Testing second-order perturbation theory for a three-term power-law potential in five dimensions

(a) A particle in five dimensions has H = −∇² + V with V = r²/10 − r − 6/r (ħ²/2m = 1). E₀ is its lowest energy with angular momentum ℓ = 1. Let C be the energy through second order in P = r²/10 − r. First order is too high and the second-order term is negative, which suggests E₀ ≥ C. Prove or refute this.
(b) As in (a), with V = r²/10 − r − 12/r.

Bounds are rounded outwards (lower ones down, upper ones up), and in the proof C is rounded towards E₀. Gaps and percentages come from the rounded numbers as printed.

(a) Writing ψ = rYf(r), with Y a spherical harmonic, makes f a radial function in 7 dimensions, with ∇²f = f″ + 6f′/r and weight r⁶.

Without P the state is φ = e^(−r), at energy −1. Averaging over the normalized φ², ⟨rⁿ⁺¹⟩/⟨rⁿ⟩ = (n + 7)/2, so ⟨r⟩ = 7/2, ⟨r²⟩ = 14, ⟨r³⟩ = 63, ⟨r⁴⟩ = 315 and ⟨r⁵⟩ = 3465/2. Then the first order is ⟨r²/10 − r⟩ = 7/5 − 7/2 = −21/10. The correction gφ solves −∇²g + 2g′ = −r²/10 + r − 21/10, and matching powers gives g = 3r²/20 − r³/60. The second order is
  ⟨g(P + 21/10)⟩ = ⟨−r⁵/600 + 19r⁴/600 − 37r³/200 + 63r²/200⟩ = −231/80 + 399/40 − 2331/200 + 441/100 = −63/400
so C = −1 − 21/10 − 63/400 = −1303/400 = −3.2575.

For real W(r), integrating ‖f′ + Wf‖² by parts gives H = A†A + U, with A = d/dr + W and U = V + div W − W², where div W = W′ + 6W/r (it is enough to treat f that vanish near r = 0). As A†A ≥ 0, E₀ ≥ inf U, and a number lies under U if the difference can be written with no negative term. With W = kr + b + a/r, U = (1/10 − k²)r² − (2bk + 1)r − 2ak − b² + 7k + (−2ab + 6b − 6)/r + (5a − a²)/r², and inf U is largest near a = 2.14, b = −0.825 and k = 0.247. For W = r/4 − 4/5 + 2/r,
  div W = 7/4 − 24/(5r) + 10/r² and W² = r²/16 − 2r/5 + 41/25 − 16/(5r) + 4/r²
  U = 3r²/80 − 3r/5 + 11/100 − 38/(5r) + 6/r²
  r²(U + 13/4) = 3r⁴/80 − 3r³/5 + 84r²/25 − 38r/5 + 6 = (3/80)(r² − 8r + 25/2)² + (9/400)(r − 5/2)² + r/80 ≥ 0
so E₀ ≥ −13/4 = −3.25. That exceeds C, so the claim is true here.

Upper bound. The mean energy of any trial state is at least E₀. The state f = e^(−a²r²/2) has ⟨rⁿ⁺²⟩/⟨rⁿ⟩ = (n + 7)/(2a²) and ⟨r⟩ = 16/(5√π·a), and kinetic energy 7a²/2. So ⟨H⟩ = 7a²/2 + 7/(20a²) − 16/(5√π·a) − 32a/(5√π), which has a minimum near a = 0.416, and a = 5/12 gives E₀ ≤ 175/288 + 252/125 − 192/(25√π) − 8/(3√π) < −3.2138.

So −3.2500 ≤ E₀ ≤ −3.2138, a gap of 5.9% of the kinetic energy (0.618). Numerically (uncertified) E₀ ≈ −3.21862. On the same scale the lower bound misses it by 5.1%, and the upper by 0.78%. C = −3.2575 lies below the numerical E₀ by 6.3% of that scale.

(b) Without P the state is φ = e^(−2r), at energy −4. Averaging over the normalized φ², ⟨rⁿ⁺¹⟩/⟨rⁿ⟩ = (n + 7)/4, so ⟨r⟩ = 7/4, ⟨r²⟩ = 7/2, ⟨r³⟩ = 63/8, ⟨r⁴⟩ = 315/16 and ⟨r⁵⟩ = 3465/64. Then the first order is ⟨r²/10 − r⟩ = 7/20 − 7/4 = −7/5. The correction gφ solves −∇²g + 4g′ = −r²/10 + r − 7/5, and matching powers gives g = r²/10 − r³/120. The second order is
  ⟨g(P + 7/5)⟩ = ⟨−r⁵/1200 + 11r⁴/600 − 67r³/600 + 7r²/50⟩ = −231/5120 + 231/640 − 1407/1600 + 49/100 = −1883/25600
so C = −4 − 7/5 − 1883/25600 > −5.4736.

Take f = φ = e^(−3r/2)/r^(1/4), so that f′/φ = −3/2 − 1/(4r). Averaging over the normalized φ², ⟨rⁿ⁺¹⟩/⟨rⁿ⟩ = (2n + 13)/6, so ⟨1/r²⟩ = 4/11, ⟨1/r⟩ = 6/11, ⟨r⟩ = 13/6 and ⟨r²⟩ = 65/12. Then
  kinetic = ⟨9/4 + 3/(4r) + 1/(16r²)⟩ = 9/4 + 9/22 + 1/44 = 59/22
  potential = ⟨r²/10 − r − 12/r⟩ = 13/24 − 13/6 − 72/11 = −719/88
and E₀ ≤ 59/22 − 719/88 = −483/88 < −5.4886. That is less than C, so the claim is false.

A valid lower bound. With W = kr + b + a/r, U = (1/10 − k²)r² − (2bk + 1)r − 2ak − b² + 7k + (−2ab + 6b − 12)/r + (5a − a²)/r², and inf U is largest near a = 0.132, b = 1.79 and k = −0.0951. For W = −r/10 + 9/5 + 3/(25r),
  div W = −7/10 + 54/(5r) + 3/(5r²) and W² = r²/100 − 9r/25 + 402/125 + 54/(125r) + 9/(625r²)
  U = 9r²/100 − 16r/25 − 979/250 − 204/(125r) + 366/(625r²)
  r²(U + 1103/200) = 9r⁴/100 − 16r³/25 + 1599r²/1000 − 204r/125 + 366/625 = (9/100)(r² − 32r/9 + 51/20)² + r²/450 + 3/8000 ≥ 0
so E₀ ≥ −1103/200 = −5.515.

So −5.5150 ≤ E₀ ≤ −5.4886, a gap of 0.94% of the kinetic energy (2.81). Numerically (uncertified) E₀ ≈ −5.49057. On the same scale the lower bound misses it by 0.87%, and the upper by 0.070%. C ≈ −5.47355 lies above the numerical E₀ by 0.61% of that scale.